Sums of squares for the gap of a 6-state chain with a matrix-product ground state

On an infinite chain with the states |0⟩, |1⟩, |2⟩, |3⟩, |4⟩, |5⟩, Ω has amplitudes ⋯A(s₁)A(s₂)⋯, where
A(0) = [[0,0,0], [1,0,0], [0,−2,0]]
A(1) = [[1,0,0], [0,1,0], [0,0,−1]]
A(2) = [[0,1,0], [0,0,1], [0,0,0]]
A(3) = [[0,1,0], [0,0,−1], [0,0,0]]
A(4) = [[0,0,1], [0,0,0], [0,0,0]]
A(5) = [[0,0,0], [2,0,0], [0,1,0]]
In H = Σhᵢ, each h projects 2 adjacent sites on the kernel of their density matrix in Ω. Bound the bulk gap Δ.

All bounds are rounded outwards (lower ones down, upper ones up). The percentage width comes from the printed bounds, as does the percentage after “at least”, which is rounded down.

The entries of A(s₁)A(s₂) give the 2-site states that occur in Ω:
(1,1): |11⟩ + |20⟩ + 2|25⟩ + |30⟩ + 2|35⟩
(1,2): |12⟩ + |13⟩ + |21⟩ + |31⟩ − 2|40⟩ + |45⟩
(1,3): |14⟩ + |22⟩ − |23⟩ + |32⟩ − |33⟩ − |41⟩
(2,1): |01⟩ + |10⟩ + 2|15⟩ + 2|51⟩
(2,2): |02⟩ + |03⟩ + |11⟩ − 2|20⟩ + |25⟩ + 2|30⟩ − |35⟩ + 2|52⟩ + 2|53⟩
(2,3): |04⟩ + |12⟩ − |13⟩ − |21⟩ + |31⟩ + 2|54⟩
(3,1): −2|00⟩ − 4|05⟩ + |50⟩ + 2|55⟩
(3,2): −2|01⟩ + 2|10⟩ − |15⟩ + |51⟩
(3,3): −2|02⟩ + 2|03⟩ + |11⟩ + |52⟩ − |53⟩
They span 9 of 36 dimensions. Products of length 2 span all 3×3 matrices and 3 sites have exactly 9 zero-energy states. So on any longer stretch those differ only by their end indices, and Ω is the infinite chain's only one. The range of h, split into the parts P that it does not mix, is the orthogonal complement, spanned by these orthogonal vectors (squared norms in brackets):
P₁: φ₁ = |24⟩ (1); φ₂ = |34⟩ (1); φ₃ = |42⟩ (1); φ₄ = |43⟩ (1); φ₅ = |44⟩ (1)
P₂: φ₆ = |00⟩ + |55⟩ (2); φ₇ = |00⟩ − |05⟩ − |55⟩ (3); φ₈ = |00⟩ + 2|05⟩ + 12|50⟩ − |55⟩ (150)
P₃: φ₉ = 2|01⟩ + 2|10⟩ − |15⟩ − |51⟩ (10); φ₁₀ = |01⟩ − |10⟩ − 2|15⟩ + 2|51⟩ (10)
P₄: φ₁₁ = |02⟩ + |03⟩ − |25⟩ + |35⟩ (4); φ₁₂ = |20⟩ − |30⟩ + |52⟩ + |53⟩ (4); φ₁₃ = |03⟩ − 2|11⟩ + |25⟩ (6); φ₁₄ = |02⟩ − |03⟩ − 2|20⟩ + |25⟩ − 2|30⟩ + |35⟩ + 2|52⟩ − 2|53⟩ (20); φ₁₅ = |02⟩ + 2|03⟩ + 2|11⟩ − |20⟩ + 2|25⟩ − 3|30⟩ − |35⟩ − 3|52⟩ + |53⟩ (34); φ₁₆ = 78|02⟩ + 20|03⟩ + 20|11⟩ + 75|20⟩ + 20|25⟩ + 21|30⟩ − 78|35⟩ + 21|52⟩ − 75|53⟩ (25500)
P₅: φ₁₇ = |12⟩ − |31⟩ (2); φ₁₈ = |13⟩ − |21⟩ (2); φ₁₉ = |12⟩ + |31⟩ + |40⟩ − |54⟩ (4); φ₂₀ = |13⟩ + |21⟩ + |40⟩ + |54⟩ (4); φ₂₁ = 4|04⟩ − |12⟩ − |31⟩ + |40⟩ + 4|45⟩ − |54⟩ (36); φ₂₂ = 4|04⟩ + |13⟩ + |21⟩ − |40⟩ − 4|45⟩ − |54⟩ (36)
P₆: φ₂₃ = |14⟩ − |22⟩ (2); φ₂₄ = |23⟩ + |32⟩ (2); φ₂₅ = |33⟩ − |41⟩ (2); φ₂₆ = |14⟩ + |22⟩ + |23⟩ − |32⟩ (4); φ₂₇ = |14⟩ + |22⟩ − |23⟩ + |32⟩ + 2|33⟩ + 2|41⟩ (12)

The transfer map E(X) = ΣA(s)XA(s)ᵀ is [[1,2,1], [5,1,2], [0,5,1]] on X₁₁,X₂₂,X₃₃, 1 on X₁₂ (likewise transposed), −1 on X₁₃ (likewise transposed) and −1 on X₂₃ (likewise transposed). From (x + 1)⁴(x − 1)²(x − 6)(x² + 3x + 1) = 0 its top eigenvalue is λ = 6, with left eigenvector L = diag(5, 5, 3) and right R = diag(3, 5, 5). The next in modulus is −2.62, so the correlation length is 1.21.

Upper bound. Superpose, with phases zˣ = e^(ikx), the states in which site x has B in place of A, where B(0) = 2e₃₂, B(1) = −e₂₂, B(2) = −e₁₂, B(3) = −e₁₂, B(4) = 0, B(5) = −e₃₂ in matrix units eᵢⱼ. A term of H feels only the copies with B under it, and each φ with N ≠ 0 contributes:
φ | N = ⟨φ|BA + zAB⟩ | tr(N†LNR)/‖φ‖²
φ₉ | 5e₃₂ | 75/2
φ₁₀ | 5e₂₁ | 75/2
φ₁₃ | −2e₁₁ + 2e₂₂ − 2e₃₃ | 110/3
φ₁₅ | 2e₁₁ − 2e₂₂ + 2e₃₃ | 110/17
φ₁₆ | 20e₁₁ − 20e₂₂ + 20e₃₃ | 44/51
φ₁₇ | e₁₂ − e₂₃ | 25
φ₁₈ | e₁₂ + e₂₃ | 25
φ₁₉ | −e₁₂ − e₂₃ | 25/2
φ₂₀ | −e₁₂ + e₂₃ | 25/2
φ₂₁ | e₁₂ + e₂₃ | 25/18
φ₂₂ | −e₁₂ + e₂₃ | 25/18
φ₂₃ | e₁₃ | 25/2
φ₂₅ | e₁₃ | 25/2
φ₂₆ | e₁₃ | 25/4
φ₂₇ | −e₁₃ | 25/12
The sum 2071/9, over λ²tr(LR) = 1980, is the energy per site: 0.1162 at k = π. Less their component −5/11 along Ω, copies 0,1,2,3 sites apart overlap by 30/121, −95/726, 85/1452, −0.0256, and the Fourier sum of all overlaps is the squared norm per site, 150/209. So Δ ≤ 0.162. The single mode Σₓe^(ikx)(Oₓ − ⟨O⟩)Ω with O = |2⟩⟨3| and k = π gives 0.761. Optimizing B on 1, 2 sites (45, 270 parameters, 0.2 s) gives Δ ≤ 0.162, 0.1568 at k = π.

Lower bounds. Let εₘ be the least nonzero level of m consecutive terms with open ends. Terms more than 1 apart commute, so their products are ≥ 0, and ‖h‖ ≤ 1. Squaring the block and adding its translates, as Knabe did, then gives Δ ≥ (mεₘ − 1)/(m − 1), which no length below makes positive. More flexibly, a semidefinite program makes Σᵢⱼhᵢhⱼ/(m − |i − j|) − γΣhᵢ/m + Y⊗1 − 1⊗Y ≥ 0 on the block, where Y acts on the excited states of m − 1 terms, within each class of strings that they connect. Over all translates Y cancels and only distant products are missing, so H² ≥ γH and Δ ≥ γ.
m | largest matrix | εₘ ≥ | unknowns in Y | γ | seconds
2 | 42 | 0.3468 | 71 | fails (≈ −0.088) | 0.1
3 | 224 | 0.2581 | 3092 | 0.1509 | 16

What mattered at m = 3. Each version of that inequality is limited by a worst block state (uncertified), whose products at distance 0, 1, … add up to about the best γ, in units of its energy. With Y = 0 it has 24.5, 51.0, 24.5% of its energy on successive terms, whereas Y forces equal shares.
version | % of its energy in the leading parts of h | products by distance | γ
Y = 0 | P₅: 42, P₃: 23, P₆: 22, P₄: 13, the rest: <1 | 1.000, −1.118, 0.023 | none
no products beyond distance 1 | P₄: 35, P₃: 34, P₂: 31, the rest: <1 | 1.0000, −0.9539 | 0.0460
full | P₅: 32, P₃: 32, P₄: 21, P₆: 14, the rest: 1 | 1.000, −0.872, 0.023 | 0.1509
The best trial state puts <1, <1, 32, 21, 33, 14% of its energy in P₁, P₂, P₃, P₄, P₅, P₆.

So 0.1509 ≤ Δ ≤ 0.1568, a width of 3.8% of the upper bound. The level ε₃ exceeds Δ by at least 64%. A ring of 5 sites has gap 0.236 (uncertified), but these bounds are for the infinite chain.